Bounds on Li₃He⁹⁺ (line with spacings R, 2R/3 and R, R = 1 bohr) carried over from other molecules

Two electrons move in the continuum around fixed nuclei: Li(1), Li(2), Li(3) and He lie on a line in that order, with spacings R, 2R/3 and R, where R = 1. In atomic units Ĥ = h₁ + h₂ + 1/r₁₂, with h = −∇²/2 − 3/r_Li(1) − 3/r_Li(2) − 3/r_Li(3) − 2/r_He. Energies omit the nuclear repulsion, 9/0.6667 + 6/1 + 9/1 + 6/1.6667 + 9/1.6667 + 6/2.6667 ≈ 39.75. The point group is C∞v, of whose rotations about the z axis only multiples of 45° are used to sort the states. How well do certified results for other charges and sizes bound the energy E of its lowest singlet and triplet, with no new integral?

Bounds are rounded outwards (lower ones down, upper ones up), with L/κ and its weighted sum rounded down and the cost of missing charge up. Percentages come from the printed numbers.

Let another molecule have the certified lower bound L, and fit on some of these centres when enlarged κ times. Scaling gives κT − ΣZ/r + 1/r₁₂ ≥ L/κ with its charges Z, where T is the kinetic energy. From a library of solved molecules of comparable charge and size, a linear program picks some, with weights w that use no more repulsion than Ĥ has (Σw ≤ 1), and leave a share t = 1 − Σwκ ≥ 0 of T. If charges totalling z are missing once w is rounded down, they and tT are bounded like a hydrogenic atom, which costs z²/t for singlets and 5z²/(8t) for triplets. Then E is at least Σ wL/κ less that cost. Each row names a molecule, its charges and the centres that it is put on, and κ is the first two centres' distance here over that in the molecule (rounded up if irrational).

singlets of diatomics | L | κ | Z at Li(1) | Z at Li(2) | Z at Li(3) | Z at He | L/κ | w
Be₂⁶⁺ (4, 4) on Li(1), Li(2) | −20.757 | 1/1.5 = 2/3 | 4 | 4 | 0 | 0 | −31.136 | 0.125
Be₂⁶⁺ (4, 4) on Li(2), Li(3) | −23.854 | 0.666667/1 ≈ 2/3 | 0 | 4 | 4 | 0 | −35.781 | 0.125
C₂¹⁰⁺ (6, 6) on Li(1), Li(3) | −43.354 | 1.666667/1.5 ≈ 10/9 | 6 | 0 | 6 | 0 | −39.019 | 5/12
C₂¹⁰⁺ (6, 6) on Li(2), He | −43.354 | 1.666667/1.5 ≈ 10/9 | 0 | 6 | 0 | 6 | −39.019 | 1/3
weighted sum |  | 1 | 3 | 3 | 3 | 2 | −37.6289 | 1

No charge is missing, so E ≥ −37.6289.

singlets of up to three centres | L | κ | Z at Li(1) | Z at Li(2) | Z at Li(3) | Z at He | L/κ | w
Li₂He⁶⁺ (3, 2, 3) on Li(2), Li(3), He | −14.731 | 0.666667/1 ≈ 2/3 | 0 | 3 | 2 | 3 | −22.097 | 0.064
Li₂He⁶⁺ (3, 2, 3) on Li(3), Li(2), Li(1) | −14.731 | 0.666667/1 ≈ 2/3 | 3 | 2 | 3 | 0 | −22.097 | 0.564
O₂¹⁴⁺ (8, 8) on Li(1), Li(3) | −76.025 | 1.666667/1.25 ≈ 4/3 | 8 | 0 | 8 | 0 | −57.019 | 0.134
O₂¹⁴⁺ (8, 8) on Li(1), Li(3) | −79.077 | 1.666667/1 ≈ 5/3 | 8 | 0 | 8 | 0 | −47.447 | 0.013
O₂¹⁴⁺ (8, 8) on Li(2), He | −79.077 | 1.666667/1 ≈ 5/3 | 0 | 8 | 0 | 8 | −47.447 | 0.209
F₂¹⁶⁺ (9, 9) on Li(1), He | −94.620 | 2.666667/1.25 ≈ 32/15 | 9 | 0 | 0 | 9 | −44.354 | 0.014
weighted sum |  | 0.9972 | 2.994 | 2.992 | 2.996 | 1.99 | −32.6717 | 0.998

With z = 0.006 + 0.008 + 0.004 + 0.01 and t = 0.0028, E ≥ −32.6717 − 0.2800 = −32.9517.

singlets of up to four centres | L | κ | Z at Li(1) | Z at Li(2) | Z at Li(3) | Z at He | L/κ | w
Li₃⁷⁺ (3, 3, 3) on Li(3), Li(2), Li(1) | −20.675 | 0.666667/0.8 ≈ 5/6 | 3 | 3 | 3 | 0 | −24.810 | 3/37
He₄⁶⁺ (2, 2, 2, 2) on Li(1), Li(2), Li(3), He | −13.291 | 1/1.25 = 0.8 | 2 | 2 | 2 | 2 | −16.614 | 10/37
Li₃H⁸⁺ (3, 3, 3, 1) on Li(1), Li(2), Li(3), He | −24.385 | 1/1 = 1 | 3 | 3 | 3 | 1 | −24.385 | 14/37
Be₄¹⁴⁺ (4, 4, 4, 4) on Li(1), Li(2), Li(3), He | −47.497 | 1/0.8 = 1.25 | 4 | 4 | 4 | 4 | −37.998 | 10/37
weighted sum |  | 1 | 3 | 3 | 3 | 2 | −25.9984 | 1

No charge is missing, so E ≥ −25.9984. From above, the library's best singlet trial function for this shape, that of Li₃H⁸⁺ (3, 3, 3, 1) on Li(1), Li(2), Li(3), He, with κ = 1, has T ≤ 9.797, 1/r₁₂ ≤ 1.704 and Σ1/r ≥ 1.847 at Li(1), 5.236 at Li(2), 4.398 at Li(3) and 1.436 at He, so E ≤ 9.797 + (1.704 − 3·1.847 − 3·5.236 − 3·4.398 − 2·1.436) ≤ −25.814.

triplets of diatomics | L | κ | Z at Li(1) | Z at Li(2) | Z at Li(3) | Z at He | L/κ | w
NeN¹⁵⁺ (10, 7) on Li(2), He | −90.599 | 1.666667/1 ≈ 5/3 | 0 | 10 | 0 | 7 | −54.360 | 2/19
BeLi⁵⁺ (4, 3) on Li(2), He | −14.909 | 1.666667/2.5 ≈ 2/3 | 0 | 4 | 0 | 3 | −22.364 | 3/19
BLi⁶⁺ (5, 3) on Li(2), He | −19.815 | 1.666667/2.5 ≈ 2/3 | 0 | 5 | 0 | 3 | −29.723 | 5/19
C₂¹⁰⁺ (6, 6) on Li(1), Li(3) | −43.352 | 1.666667/1.5 ≈ 10/9 | 6 | 0 | 6 | 0 | −39.017 | 15/38
O₂¹⁴⁺ (8, 8) on Li(1), Li(3) | −76.024 | 1.666667/1.25 ≈ 4/3 | 8 | 0 | 8 | 0 | −57.018 | 3/38
weighted sum |  | 1 | 3 | 3 | 3 | 2 | −36.9780 | 1

No charge is missing, so E ≥ −36.9780.

triplets of up to three centres | L | κ | Z at Li(1) | Z at Li(2) | Z at Li(3) | Z at He | L/κ | w
Li₂He⁶⁺ (3, 2, 3) on Li(2), Li(3), He | −14.622 | 0.666667/1 ≈ 2/3 | 0 | 3 | 2 | 3 | −21.933 | 0.021
Li₃⁷⁺ (3, 3, 3) on Li(2), Li(3), He | −19.172 | 0.666667/0.8 ≈ 5/6 | 0 | 3 | 3 | 3 | −23.007 | 0.202
Li₃⁷⁺ (3, 3, 3) on Li(3), Li(2), Li(1) | −19.172 | 0.666667/0.8 ≈ 5/6 | 3 | 3 | 3 | 0 | −23.007 | 0.55
F₂¹⁶⁺ (9, 9) on Li(1), Li(3) | −94.619 | 1.666667/1.25 ≈ 4/3 | 9 | 0 | 9 | 0 | −70.965 | 0.077
F₂¹⁶⁺ (9, 9) on Li(1), He | −94.619 | 2.666667/1.25 ≈ 32/15 | 9 | 0 | 0 | 9 | −44.353 | 0.072
F₂¹⁶⁺ (9, 9) on Li(2), He | −94.619 | 1.666667/1.25 ≈ 4/3 | 0 | 9 | 0 | 9 | −70.965 | 0.074
weighted sum |  | 0.9956 | 2.991 | 2.985 | 2.991 | 1.983 | −31.6710 | 0.996

With z = 0.009 + 0.015 + 0.009 + 0.017 and t = 0.0044, E ≥ −31.6710 − 0.3552 = −32.0262.

triplets of up to four centres | L | κ | Z at Li(1) | Z at Li(2) | Z at Li(3) | Z at He | L/κ | w
He₄⁶⁺ (2, 2, 2, 2) on Li(1), Li(2), Li(3), He | −12.277 | 1/1.25 = 0.8 | 2 | 2 | 2 | 2 | −15.347 | 5/28
Li₃H⁸⁺ (3, 3, 3, 1) on Li(1), Li(2), Li(3), He | −22.275 | 1/1 = 1 | 3 | 3 | 3 | 1 | −22.275 | 0.5
Be₄¹⁴⁺ (4, 4, 4, 4) on Li(1), Li(2), Li(3), He | −43.687 | 1/0.8 = 1.25 | 4 | 4 | 4 | 4 | −34.950 | 2/7
weighted sum |  | 1 | 3 | 3 | 3 | 2 | −23.8638 | 27/28

No charge is missing, so E ≥ −23.8638. From above, the library's best triplet trial function for this shape, that of Li₃H⁸⁺ (3, 3, 3, 1) on Li(1), Li(2), Li(3), He, with κ = 1, has T ≤ 10.583, 1/r₁₂ ≤ 0.909 and Σ1/r ≥ 3.165 at Li(1), 3.939 at Li(2), 3.715 at Li(3) and 1.304 at He, so E ≤ 10.583 + (0.909 − 3·3.165 − 3·3.939 − 3·3.715 − 2·1.304) ≤ −23.573.

Solving this system directly shows the losses. In brackets is each bound's distance from the direct upper bound, relative to the ionization energy (the ion's ground energy, from a separate trial function, less this level's upper bound: −13.838 + 25.852 = 12.014 for ¹Σ⁺, −13.838 + 23.635 = 9.797 for ³Σ⁺):

spin | direct enclosure | direct, without electron repulsion | carried lower bounds | carried upper bound
singlet | [−25.852751, −25.852519] | −27.682 (15%) | −37.6289 (98%), −32.9517 (59%), −25.9984 (1.2%) | −25.814 (0.32%)
triplet | [−23.636097, −23.635257] | −24.618 (10%) | −36.9780 (136%), −32.0262 (86%), −23.8638 (2.3%) | −23.573 (0.64%)

The carried bounds alone put the triplet at least 1.9502 above the singlet.